An interlayer exciton above a metal gate in a magnetic field

The carriers' planes are d = 0.25 apart, and the nearer is 1 from the gate, so v = 1/√(r² + 0.0625) − 1/√(r² + 5.0625). In excitonic units the relative motion in the continuum plane has H = −½∇² + V, with V = −v + 0.005r² for equal masses and zero pseudomomentum in a field B = 0.2. Enclose E, the lowest level with angular momentum m = 1.

Bounds are rounded outwards (lower ones down, upper ones up), and coefficients so as to raise the parabola. Gaps and percentages come from the printed numbers.

On radial functions, with measure r dr, H = −½(d²/dr² + (1/r)d/dr) + 0.5/r² + V. Near 0, v ≈ 32/9, and far out v ≈ 2.5/r³. Since V ≥ −1/r, the Coulomb level with no nodes, n = 3/2, gives E ≥ −1²/(2·1.5²) = −2/9. V is concave in r², so it lies below the parabola −0.0687 + 0.007327r² that touches at r = 4.1. Its frequency is ω = √0.014654, so E ≤ −0.0687 + 2ω ≤ 0.1735.

The positive function ψ = r (r + 14)^(0.994) exp(−0.611r) has
  Hψ/ψ = V − 0.1866605 + 0.81/r + 0.713834/(r + 14) + 0.002982/(r + 14)².
Interval arithmetic shows that this exceeds 0.099 everywhere, so by Barta's theorem E does too.
Some values, each from the unrounded v:
r | r·v | V | parabola | Hψ/ψ
0.1 | 0.327 | −3.27 | −0.0686 | 4.69
0.3 | 0.636 | −2.12 | −0.0680 | 0.444
0.8 | 0.619 | −0.771 | −0.0640 | 0.103
2 | 0.328 | −0.144 | −0.0394 | 0.119
3 | 0.197 | −0.0205 | −0.00276 | 0.105
5 | 0.0868 | 0.108 | 0.114 | 0.121
8 | 0.0369 | 0.315 | 0.400 | 0.262
20 | 0.00619 | 2.00 | 2.86 | 1.87

Temple's E ≥ ⟨H⟩ − variance/(ρ − ⟨H⟩) needs a floor ρ under all but one level of m = 1. Counting nodes in a staircase below V gives ρ = 0.325. The trial φ = r (1 + 0.82r)exp(−0.82r) has Hφ = r (1.3448 − 0.275684r)exp(−0.82r) + Vφ, so ⟨H⟩ ≈ 0.1681 − 0.1126 + 0.0651 = 0.1206, the first term being kinetic, with variance 0.00358. Subtracting 0.00358/0.204 gives E ≥ 0.103.

Lehmann's and Ritz's bounds from r (1 + αr)exp(−αr), with a geometric sequence of α chosen afresh in each row. The moments (uncertified) are Ritz's, and the variance is that of the mixture with the highest Temple bound. Gaps are relative to the last ⟨v⟩.
functions | first α | ratio | ⟨r⟩ | ⟨v⟩ | variance | lower | upper | gap/⟨v⟩ | seconds, given the α
1 | 0.82 | – | 3.29 | 0.113 | 0.0036 | 0.103 | 0.121 | 0.15 | 0.006
2 | 0.88 | 3 | 3.04 | 0.135 | 7.3e-4 | 0.1173 | 0.1208 | 0.029 | 0.008
3 | 1 | 1.2 | 3.24 | 0.120 | 1.7e-4 | 0.11808 | 0.11887 | 0.0066 | 0.01
5 | 1 | 1.3 | 3.24 | 0.121 | 5.0e-5 | 0.11862 | 0.11883 | 0.0018 | 0.01
8 | 0.4 | 1.3 | 3.24 | 0.120 | 2.6e-6 | 0.118753 | 0.118765 | 1.0e-4 | 0.02
12 | 0.7 | 1.2 | 3.24 | 0.120 | 3.7e-7 | 0.1187629 | 0.1187642 | 1.1e-5 | 0.03
17 | 0.4 | 1.2 | 3.24 | 0.120 | 2.7e-9 | 0.118764042 | 0.118764056 | 1.2e-7 | 0.03

So 0.118764042 ≤ E ≤ 0.118764056. Half of the variance comes from r < 0.55 with one function, and from r < 10 with 17. Relative to ⟨v⟩, the earlier lower bounds fall short of the best upper one by 284% (Coulomb) and 16% (Barta).

Varying B:
B | parabola | lower | upper
0.07 | 0.06408 | 0.04110 | 0.04111
0.14 | 0.12383 | 0.08197 | 0.08198
0.2 | 0.1735 | 0.11876 | 0.11877
0.28 | 0.2385 | 0.16985 | 0.16987
0.56 | 0.4632 | 0.36176 | 0.36177